Certified bond orders and charges of a seven-site cluster with 10 bonds in the extended Hubbard model

The seven sites have one orbital each, and the 10 bonds are 1–2–3–4–5–6, 1–3, 1–5, 1–6, 3–7 and 5–7. The Hamiltonian is H = −t Σ hᵢⱼ + U Σ nᵢ↑nᵢ↓ + V Σ (nᵢ − 1)(nⱼ − 1), where hᵢⱼ = Σσ (c†ᵢσ cⱼσ + h.c.) hops along a bond. Here t = 1, U = 2 and V = 1 on the bonds, so energies are in units of t.

Consider the lowest state of this finite lattice model with six electrons and total spin S = Sᶻ = 0, or the equal mixture if there are several. We bound its expectation values of 11 local operators X, such as h₁₂, n₃, n₄↑n₄↓ and S₁·S₂. A bond's order is ⟨hᵢⱼ⟩/2.

Bounds are rounded outwards (lower ones down, upper ones up, after a tiny safety margin that can shift even round values). Ratios and percentages come from the printed numbers.

The one-electron levels are −3.075, −1, −0.766, 0, 1, 1.381 and 2.460, so six free electrons close a shell below a gap of 0.766. Site by site, the frontier orbitals are (0.46, 0.36, −0.18, −0.48, −0.18, 0.36, −0.48) at −0.766 and (0, 0, 0, 0.71, 0, 0, −0.71) at 0. A Lanczos vector of spin 0 over 1225 determinants shows that the lowest singlet has ⟨H⟩ ≤ −8.6692, against −8.4110 for the best determinant found, a correlation energy of 0.2582. So that singlet's ⟨X⟩ lies between the least and greatest values over all moments that obey its ceiling on ⟨H⟩, make ⟨A†B⟩ a positive semidefinite matrix, and have ⟨A†Z⟩ = 0 for Z = Σnᵢ − 6 and the total Sᶻ and S⁺. They are also invariant under spin rotations and the four permutations of the sites that preserve H. A and B run over 1, cᵢσ, nᵢ, nᵢ↑nᵢ↓, cᵢ↑cᵢ↓ and the spins Sᵢ and the families below, together with adjoints, spin-rotated images and i ↔ j.

level | added | moments | ⟨H⟩ ≥ | room under the ceiling | room/correlation energy | seconds for all X
1 | nᵢ↓cᵢ↑ on the 7 sites | 102 | −10.2257 | 1.5565 | 603% | 1.3
2 | c†c and cc on all 21 pairs (the D, Q and G conditions); Sᶻᵢcⱼ↑ + S⁻ᵢcⱼ↓ on the 10 bonds | 404 | −8.7186 | 0.0494 | 19% | 8.4
3 | nᵢcⱼ↑ on the 10 bonds; c†ⱼ↓cᵢ↑cᵢ↓ on the 10 bonds; Sᶻᵢcₖ↑ + S⁻ᵢcₖ↓ on the 11 pairs i, k two bonds apart | 980 | −8.6913 | 0.0221 | 8.6% | 43
4 | stationarity conditions, ⟨[H, A†B]⟩ = 0, true of any eigenstate, for A and B of the form cᵢ↑ or nᵢ↓cᵢ↑ | 987 | −8.6905 | 0.0213 | 8.2% | 37

Each end of each interval on ⟨X⟩ has its own verified certificate.

X | free electrons | level 1 | level 2 | level 3 | level 4 | symmetry-averaged trial state
h₁₂ | 1.261 | [0.20, 1.42] | [1.134, 1.300] | [1.171, 1.280] | [1.206, 1.249] | 1.236
h₁₃ | 0.542 | [−0.33, 1.23] | [0.35, 0.66] | [0.405, 0.607] | [0.478, 0.531] | 0.504
h₂₃ | 1.283 | [0.13, 1.79] | [1.05, 1.34] | [1.113, 1.302] | [1.170, 1.240] | 1.218
h₃₄ | 0.877 | [0.30, 1.01] | [0.772, 0.911] | [0.801, 0.894] | [0.831, 0.870] | 0.856
h₁₂ − h₁₃ | 0.719 | [−0.74, 1.68] | [0.50, 0.94] | [0.577, 0.864] | [0.682, 0.767] | 0.732
n₃ | 0.970 | [0.37, 1.73] | [1.02, 1.30] | [1.069, 1.255] | [1.138, 1.193] | 1.169
n₄ | 0.632 | [0.17, 1.35] | [0.491, 0.685] | [0.523, 0.655] | [0.564, 0.613] | 0.583
n₃↑n₃↓ | 0.235 | [0.00, 0.76] | [0.239, 0.416] | [0.269, 0.388] | [0.311, 0.351] | 0.331
n₄↑n₄↓ | 0.100 | [−0.01, 0.59] | [0.012, 0.067] | [0.0193, 0.0549] | [0.0312, 0.0449] | 0.0356
S₁·S₂ | −0.149 | [−0.67, 0.67] | [−0.226, −0.128] | [−0.203, −0.142] | [−0.189, −0.154] | −0.171
S₁·S₃ | −0.028 | [−0.60, 0.60] | [−0.055, 0.027] | [−0.036, 0.010] | [−0.029, 0.004] | −0.013

Level 2 proves that ⟨h₁₂⟩ > ⟨h₁₃⟩ and that the interaction lowers ⟨n₄↑n₄↓⟩. Level 4 proves that the interaction lowers ⟨S₁·S₂⟩. Subtracting level 4's intervals of h₁₂ and h₁₃ would give [0.675, 0.771], 1.13 times as wide as bounding the difference itself. Stationarity narrows the intervals by 28% for S₁·S₃ up to 74% for h₁₃.

A worse trial state raises the ceiling. At level 3 the interval for h₁₃ then grows like this:

ceiling raised by | room | interval | width/√room
0 | 0.0221 | [0.405, 0.607] | 1.4
0.02 | 0.0421 | [0.365, 0.644] | 1.4
0.07 | 0.0921 | [0.296, 0.707] | 1.4
0.3 | 0.3221 | [0.108, 0.868] | 1.3

From the first row to the third, the width goes as the room to the power 0.50, near the ½ expected if the least energy at fixed ⟨X⟩ is quadratic in ⟨X⟩.